How much charge puts ClC²²⁺'s 1sσ level at −200?

An electron in ℝ³ has H = −½Δ − λ(17/r_A + 6/r_B) in atomic units, with A and B fixed 0.05 apart. 1sσ is the lowest level with axial angular momentum 0. We enclose the coupling λ at which its energy is −200.

Bounds are rounded outwards (lower ones down, upper ones up), and the denominator ⟨P·WP⟩ is rounded down. Gaps come from the printed bounds.

Put ξ = (r_A+r_B)/0.05, η = (r_B−r_A)/0.05 and ψ = e^(−0.5ξ)P(ξ,η). Times 2r_Ar_B, the equation becomes LP = λWP, with W = 1.15ξ + 0.55η ≥ 0.6 and
LP = −(ξ²−1)(P_ξξ − P_ξ) − 2ξ(P_ξ − 0.5P) − (1−η²)(P_ηη − 0.25P) + 2ηP_η.
L is symmetric for the weight e^(−ξ), under which ξ and η are independent, with ⟨ξ⟩ = 2, ⟨ξ²⟩ = 5, ⟨ξ³⟩ = 16, ⟨ξ⁴⟩ = 65, ⟨η²⟩ = 1/3, ⟨η⁴⟩ = 1/5, ⟨η⁶⟩ = 1/7 and ⟨η⁸⟩ = 1/9.

λ is the lowest eigenvalue of this problem, and Temple's bound needs a floor ρ under the second. The values of 1/λ are the eigenvalues of the attraction relative to −½Δ + 200. For one charge Z they are (1/20)Z times 1 (once), 1/2, 1/3, …, from hydrogen's levels at m = 0. By Weyl's inequality, the sum's second is at most A's second plus B's first. So 1/λ₂ ≤ (17/20)(1/2) + (3/10)(1), and ρ = 40/29 will do. Adding the two top ones already gives λ ≥ 20/23.

L acts as
L(1) = 0.25 + ξ − 0.25η²,
L(η) = 2.25η + ξη − 0.25η³,
L(η²) = −2 + 6.25η² + ξη² − 0.25η⁴,
L(ξ) = −1 − 1.75ξ + 2ξ² − 0.25ξη²,
so P = 53 + ξ + 14η + 3η² has LP = 6.25 + 51.25ξ + 31.5η + 2ξ² + 14ξη + 5.5η² + 2.75ξη² − 3.5η³ − 0.75η⁴ and WP = 60.95ξ + 29.15η + 1.15ξ² + 16.65ξη + 7.7η² + 3.45ξη² + 1.65η³.
Then ⟨P·LP⟩/⟨P·WP⟩ ≈ 7181.729/7789.880, the mean, is between 0.92193 and 0.92194, so λ ≤ 0.92194. The residual f = LP − 0.92WP is
6.25 − 4.824ξ + 4.682η + 0.942ξ² − 1.318ξη − 1.584η² − 0.424ξη² − 5.018η³ − 0.75η⁴.
Averaged over η, f² is about 32.998 − 56.634ξ + 35.747ξ² − 9.3547ξ³ + 0.88736ξ⁴, and its exact coefficients give ⟨f²⟩ ≤ 6.47. The variance is at most ⟨f²/W⟩/⟨P·WP⟩, and W ≥ 0.6 puts that under 6.47/(0.6×7789.880) ≤ 0.00139. Temple's bound, mean − variance/(ρ − mean), is λ ≥ 0.92193 − 0.00139/(40/29 − 0.92194) ≥ 0.9188.

Goerisch's device recovers what W ≥ 0.6 wastes: for any polynomial w, ⟨f²/W⟩ ≤ 2⟨fw⟩ − ⟨Ww²⟩ + ⟨(f−Ww)²⟩/0.6. From 10.8 at w = 0, the best w of degrees (0,1) in ξ and η gives 8.67 (λ ≥ 0.91949), (1,2) gives 4.32 (λ ≥ 0.92071), (1,4) gives 3.85 (λ ≥ 0.92084), (2,6) gives 2.33 (λ ≥ 0.92127) and (4,8) gives 1.70 (λ ≥ 0.92145).

At w = 0, dropping any term but the 53 from 53 + ξ + 14η + 3η² leaves [0.789, 0.941] without 14η, [0.901, 0.923] without 3η² and [0.9164, 0.9223] without ξ.

Lehmann's method maximizes Temple's bound over all P of given degrees in ξ and η, still with ρ = 40/29. The small w has the same degrees as P, and the large w, which the gap refers to, one more in ξ and two more in η. Each row raises whichever degree turns out to help more.
degrees | λ ≥ (small w) | λ ≥ (large w) | λ ≤ | gap/λ | time
(0,0) | 0.784 | 0.880 | 0.943 | 6.8% | 1 ms
(0,1) | 0.9013 | 0.9145 | 0.9232 | 0.94% | 2 ms
(0,2) | 0.9177 | 0.9202 | 0.9223 | 0.23% | 3 ms
(1,2) | 0.92079 | 0.92136 | 0.92187 | 0.055% | 7 ms
(2,2) | 0.92135 | 0.92162 | 0.92183 | 0.023% | 10 ms
(2,3) | 0.92161 | 0.92171 | 0.92183 | 0.013% | 20 ms
(3,3) | 0.921749 | 0.921780 | 0.921816 | 0.0039% | 40 ms
(4,3) | 0.921790 | 0.921801 | 0.921815 | 0.0015% | 70 ms
(5,3) | 0.9218038 | 0.9218091 | 0.9218148 | 0.00062% | 0.1 s

By scaling, charges 17 and 6 at the distance 0.05λ have the energy (−200)/λ². By the virial theorem, distance times energy falls as they part, so ClC²²⁺ at 0.05 has 1sσ below (−200)/0.921815 ≤ −216.9.